Low levels of the attractive Hellmann potential in two dimensions, bounded by tangent power laws

In the continuum in two dimensions, H = −½∇² + V(r) in atomic units, with V(r) = −(1 + 0.5e^(−r))/r. A level (n,ℓ) has n radial nodes and angular momentum ℓ. Bound (0,0), (0,1), (1,0), (0,2), (1,1), (0,3), (0,4), (1,3) and (3,0), with errors relative to each level's binding energy.

Bounds are rounded outwards (lower ones down, upper ones up). Errors and gaps come from the printed numbers.

Here V′ = 1/r² + 0.5(1 + r)e^(−r)/r² is positive, and V″ = −2/r³ − 0.5(2 + 2r + r²)e^(−r)/r³. If V is a convex function of h(r), each tangent c + a h lies below V and bounds every level from below, by min–max. Concavity gives upper bounds. Any contact radius t is valid. The tables round the best t, and give the tangent's a and c, the level in the potential a h, and the bound that results. Errors are measured from the middle of the node count's intervals, in the last table.

For h = −1/r, rV″ + 2V′ = −0.5e^(−r) is negative, so V is concave in h. Then a = 1 + 0.5(1 + t)e^(−t) and c = 0.5e^(−t). The Coulomb levels give E ≤ c − 0.5a²/N², with N = n + ℓ + 0.5. This is best where t³V′ = t + 0.5t(1 + t)e^(−t) equals N².
level | N | t | a | c | level of a h | upper | error
(0,0) | 0.5 | 0.167 | 1.49376 | 0.4231 | −4.4626 | −4.039 | 0.80%
(0,1) | 1.5 | 1.83 | 1.227 | 0.0802 | −0.3346 | −0.254 | 8.3%
(1,0) | 1.5 | 1.83 | 1.227 | 0.0802 | −0.3346 | −0.254 | 15%
(0,2) | 2.5 | 6.2 | 1.0073 | 0.00101 | −0.08117 | −0.0801 | 1.7%
(1,1) | 2.5 | 6.2 | 1.0073 | 0.00101 | −0.08117 | −0.0801 | 10%
(0,3) | 3.5 | 12.2 | 1.000033 | 0.0000025 | −0.0408190 | −0.040816 | 0.086%
(0,4) | 4.5 | 20 | 1.00000002 | 0.000000001 | −0.024691359 | −0.02469135 | 0.0025%
(1,3) | 4.5 | 20 | 1.00000 | 1×10⁻⁹ | −0.0246914 | −0.024691 | 0.093%
(3,0) | 3.5 | 12.2 | 1.000 | 3×10⁻⁶ | −0.04082 | −0.0408 | 11%

For h = −1/r^(3/2), rV″ + 5V′/2 = 0.5/r² − 0.25(1 + 2r)(r − 1)e^(−r)/r² is positive, so V is convex in h. Then a = 2√t/3 + √t (1 + t)e^(−t)/3 and c = (2t − 1)e^(−t)/(6t) − 1/(3t). By scaling, E ≥ c + 0.5ε(2a)⁴, where ε is a node-count bound for −∇² − 1/r^(3/2).
level | ε | t | a | c | level of a h | lower | error
(0,0) | −88.35 | 0.071 | 0.266245 | −6.571 | −3.552 | −10.13 | 149%
(0,1) | −0.017801 | 1.4 | 1.0222 | −0.1853 | −0.1555 | −0.341 | 23%
(1,0) | −0.20107 | 0.56 | 0.72116 | −0.5748 | −0.4351 | −1.010 | 238%
(0,2) | −0.00062845 | 5.4 | 1.5716 | −0.06036 | −0.03067 | −0.0911 | 12%
(1,1) | −0.0017443 | 3.7 | 1.3569 | −0.08296 | −0.04730 | −0.1303 | 46%
(0,3) | −0.000074616 | 11.2 | 2.2313 | −0.02976 | −0.01480 | −0.0446 | 9.2%
(0,4) | −0.000015549 | 18.9 | 2.8983 | −0.01764 | −0.00878 | −0.0265 | 7.3%
(1,3) | −0.00002495 | 16.2 | 2.6833 | −0.02058 | −0.01035 | −0.0310 | 25%
(3,0) | −0.0013079 | 4.2 | 1.41953 | −0.07496 | −0.04249 | −0.1175 | 157%

From below, V ≥ −1.5/r gives E ≥ −1.125/N²: −4.50 for (0,0), −0.500 for (0,1), −0.500 for (1,0), −0.1800 for (0,2), −0.1800 for (1,1), −0.0919 for (0,3), −0.0556 for (0,4), −0.0556 for (1,3) and −0.0919 for (3,0).

A validated node count gives the true levels. They are shown with the gap between the best bounds above, the uncertified mean radius, and the local power 1 + rV″/V′ there:
level | E between | envelope gap | ⟨r⟩ | power
(0,0) | −4.0718 and −4.0717 | 11% | 0.337 | −1.03
(0,1) | −0.2770 and −0.2769 | 31% | 2.44 | −1.23
(1,0) | −0.2987 and −0.2986 | 82% | 2.70 | −1.22
(0,2) | −0.08153 and −0.08152 | 13% | 7.29 | −1.02
(1,1) | −0.08915 and −0.08914 | 56% | 8.08 | −1.01
(0,3) | −0.0408513 and −0.0408512 | 9.3% | 14.0 | −1.00
(0,4) | −0.02469198 and −0.02469196 | 7.3% | 22.5 | −1.00
(1,3) | −0.0247141 and −0.0247140 | 26% | 26.0 | −1.00
(3,0) | −0.04565 and −0.04564 | 112% | 16.6 | −1.00

Of the eight steps between these levels in order of energy, the envelopes prove (0,0) < (1,0), (0,1) < (1,1) and (0,3) < (1,3).